Ten s and d bosons between the U(5), O(6) and SU(3) limits: the lowest L = 0 level

In the interacting boson model of a nucleus, ten bosons occupy one s and five d states. With n_d the number of d bosons, d̃_m = (−1)^m d_(−m) and T_k = [d† × d̃] coupled to rank k,
H = 50 n_d − Q·Q − 2 T₃·T₃, Q = d†s + s†d̃ − 0.4 (√7/2) T₂,
in units of the quadrupole strength. Bound E, the lowest energy with angular momentum L = 0.

After allowing for any numerical error, bounds are rounded outwards (lower ones down, upper ones up), and gaps come from the printed numbers. In the pair matrices, diagonal elements are rounded down, and the others away from zero.

Q = 0.6 Q′ + 0.4 Q″ mixes generators of O(6) and SU(3), so Q·Q = 0.6 Q′·Q′ + 0.4 Q″·Q″ − 0.42 T₂·T₂. In the labels σ of O(6) and τ of O(5), Q′·Q′ = σ(σ + 4) − τ(τ + 3), while Q″·Q″ = C/2 − 3L(L + 1)/8 with the SU(3) Casimir C = λ² + μ² + λμ + 3λ + 3μ, and T₂·T₂ = [4n_d(n_d + 5) − 4τ(τ + 3) + L(L + 1)]/14. Also T₃·T₃ = τ(τ + 3)/2 − L(L + 1)/10. So at L = 0, H = f − 0.6 σ(σ + 4) − 0.2 C, with f = 50.6 n_d + 0.12 n_d² − 0.52 τ(τ + 3), and E is at least the sum of the parts' minima. This L allows τ = 0, 3, 6, 9 with n_d = τ, τ + 2, …, and f is least at n_d = 0, τ = 0. With σ ≤ 10 and C ≤ 20·23 (at λ = 20, μ = 0), E ≥ 0 − 84 − 92 ≥ −176.00. The first two parts both conserve τ, and together are tridiagonal in n_d, since σ(σ + 4) = 10·14 − P†P with P = d̃·d̃ − s². At τ = 0 the diagonal is (−30, 57.28, 155.12, 263.52, 382.48, 512) and the off-diagonal −0.6·(√900, √1568, √1620, √1056, √260), with no eigenvalue below −33.69. Next, τ = 3 has none below 81.53, τ = 6 none below 201.81 and τ = 9 none below 324.96. So E ≥ −33.69 − 92 ≥ −125.69.

H is also a sum over 45 pairs, once one-body terms are shared among 9 partners. On the pair states (s², d²) of spin 0, (sd, d²) of spin 2 and d² of spin 4, the pair Hamiltonian, rounded so that its lowest eigenvalues can only fall, is [−1.1112, −4.4722; −4.4722, 15.2444], [2.5466, 1.4967; 1.4967, 7.1244] and 9.6444, with lowest eigenvalues ≥ −2.2542, 2.1006 and 9.6444. So E ≥ 45·(−2.2542) ≥ −101.44. Fixing ⟨L·L⟩ = 0 gives −79.93. That optimum is no state, since its unrounded moments give ⟨|d†s − s†d̃|²⟩ ≈ −9.0 and ⟨T₃·T₃⟩ ≈ −1.8.

Squares of one-body operators can't be negative, so they can be subtracted from H first, as can any multiple of L·L, which vanishes in this sector. The best choice, rounded, is O₁†·O₁ + 0.253 T₃·T₃ + 1.0915 L·L, with O₁ = −0.376 d†s + 1.608 s†d̃ + 0.31 (√7/2) T₂. The pair matrices become [−1.2682, −1.7683; −1.7683, 26.5684], [−1.332, 0.7822; 0.7822, 11.1947] and −1.3803, with lowest eigenvalues ≥ −1.3801, −1.3807 and −1.3803. So E ≥ 45·(−1.3807) ≥ −62.14. Unrounded, the bound is −62.11. Reoptimized, it falls to −71.68 without the squares of rank 2, while any other one kind can be left out to these digits.

The lowest L = 0 states of the three symmetry limits, and diagonalization (203 states), give upper bounds. The relaxations' moments are uncertified.
source | bound on E | ⟨n_d⟩ | ⟨n_d²⟩ | ⟨Q·Q⟩ | ⟨T₃·T₃⟩
U(5) vibrator | ≤ −49.99 | 0 | 0 | 50.00 | 0
O(6) γ-soft rotor | ≤ 61.34 | 4.09 | 19.64 | 143.21 | 0.00
SU(3) rotor | ≤ 149.90 | 6.32 | 42.35 | 154.01 | 5.94
diagonalization | ≤ −61.84 | 0.31 | 0.69 | 77.08 | 0.02
with squares (40 ms) | ≥ −62.11 | 0.32 | 0.72 | 78.34 | 0.00
pairs and L·L (20 ms) | ≥ −79.93 | 0.45 | 4.52 | 106.17 | −1.81
So −62.11 ≤ E ≤ −61.84, with the lower bound from the unrounded squares, which aren't printed. Relative to the quadrupole energy 77.08, the gaps are 148% for the separate Casimirs, 83% for the tridiagonal bound, 23% for pairs with ⟨L·L⟩ fixed and 0.35% with squares.

Two lower bounds and the upper bound, for even L up to 8:
L | tridiagonal | with squares | E ≤
0 | −125.69 | −62.11 | −61.84
2 | −85.76 | −55.45 | −30.11
4 | −41.98 | −39.82 | 5.91
6 | 5.49 | −15.17 | 46.16
8 | 56.56 | 18.47 | 90.47
E(2) − E(0) lies between 6.39 and 32.00, and the ratio [E(4) − E(0)]/[E(2) − E(0)] between 0.69 and 10.61.